Proving the ground-state spin of a ligand-bridged ring of ions of spin 1, 1/2 and 1/2, with a hole as the hopping varies

The cluster has seven orbitals and nine electrons, with model parameters in eV:
- ion A: orbitals d₁ and d₂ at ε = −4.8; U = 4, J = 0.6
- ligands L, M and P: orbital p at ε = 0; no interaction
- ions B and C: orbital d₁ at ε = −2; U = 4
Each atom has Σ εᵢnᵢ + U Σ nᵢ↑nᵢ↓, plus Kanamori's (U − 5J/2)nᵢnⱼ − 2J Sᵢ·Sⱼ + J(c†ᵢ↑c†ᵢ↓cⱼ↓cⱼ↑ + h.c.) for each pair of its orbitals. The hopping −t Σσ (c†ᵢσ cⱼσ + h.c.) has t = 1 for A(d₁)–L(p), B(d₁)–L(p), B(d₁)–M(p), C(d₁)–M(p), C(d₁)–P(p) and A(d₁)–P(p); t = −0.3 for L(p)–M(p), M(p)–P(p) and P(p)–L(p).

Let H(λ) be this Hamiltonian with every hopping multiplied by λ. E(S) is the finite model's lowest energy with nine electrons and total spin S. Which spin is lowest at each point of 1.2 ≤ λ ≤ 2.4?

Lower bounds are rounded down, intervals where the spin is proved are rounded inwards, and those that contain a crossing outwards. Percentages come from the printed intervals.

Values on a grid prove nothing in between, but each E is a minimum of functions linear in λ, and so is concave. It therefore lies above the chord through any two lower bounds, between their points, and below the straight line ⟨H(λ)⟩ of any one trial state, whose slope is that state's hopping energy per unit λ. The lower bounds below come from verified Cholesky factorizations (the numbers of multiplets are 490 for S = 1/2 and 224 for S = 3/2; 0.2 s in all), and the lines from the lowest state at each point, rounded upwards.

λ | E(1/2) ≥ | line above E(1/2) | E(3/2) ≥ | line above E(3/2) | other spins ≥
1.2 | −16.5897 | −9.6269 − 5.8022λ | −16.7630 | −9.7156 − 5.8727λ | −13.3869
1.8 | −20.3067 | −7.8783 − 6.9045λ | −20.3727 | −9.3587 − 6.1188λ | −14.9622
1.885 | −20.8946 | −7.8359 − 6.9276λ | −20.8937 | −9.3226 − 6.1384λ | −15.1923
2.4 | −24.4902 | −7.6278 − 7.0259λ | −24.0782 | −9.1506 − 6.2197λ | −16.6068

The lines above E(3/2) from λ = 1.2 and 1.8 meet at λ ≈ 1.45022, at a height of −18.2323. The nearest rival chord, under E(1/2), is at −18.1398 there and clears both ends too, so S = 3/2 on that whole interval. Between λ = 1.8 and 1.885, the chord under E(1/2) minus the line −9.3587 − 6.1188λ above E(3/2) goes from 0.06584 to −0.001962, which gives S = 3/2 from 1.8 up to 1.882. Between λ = 2.4 and 1.885, the chord under E(3/2) minus the line −7.6278 − 7.0259λ above E(1/2) goes from 0.41176 to −0.0220785, which gives S = 1/2 from 2.4 down to 1.912. The points were chosen one at a time, each near the middle of a long stretch that was still open. Using every interval's chords and the lines from its two ends, they decide this much:

point added | proved | share of the range left open
1.2 and 2.4 | S = 3/2 on (1.2, 1.44); S = 1/2 on (1.96, 2.4) | 43%
1.8 | S = 3/2 on (1.2, 1.877); S = 1/2 on (1.891, 2.4) | 1.2%
1.885 | S = 3/2 on (1.2, 1.8835); S = 1/2 on (1.8841, 2.4) | 0.050%

The quartet and the doublet cross somewhere in 1.8835 ≤ λ ≤ 1.8841. At λ = 1.885 their lines' slopes are −6.1384 and −6.9276, so raising λ favours the doublet.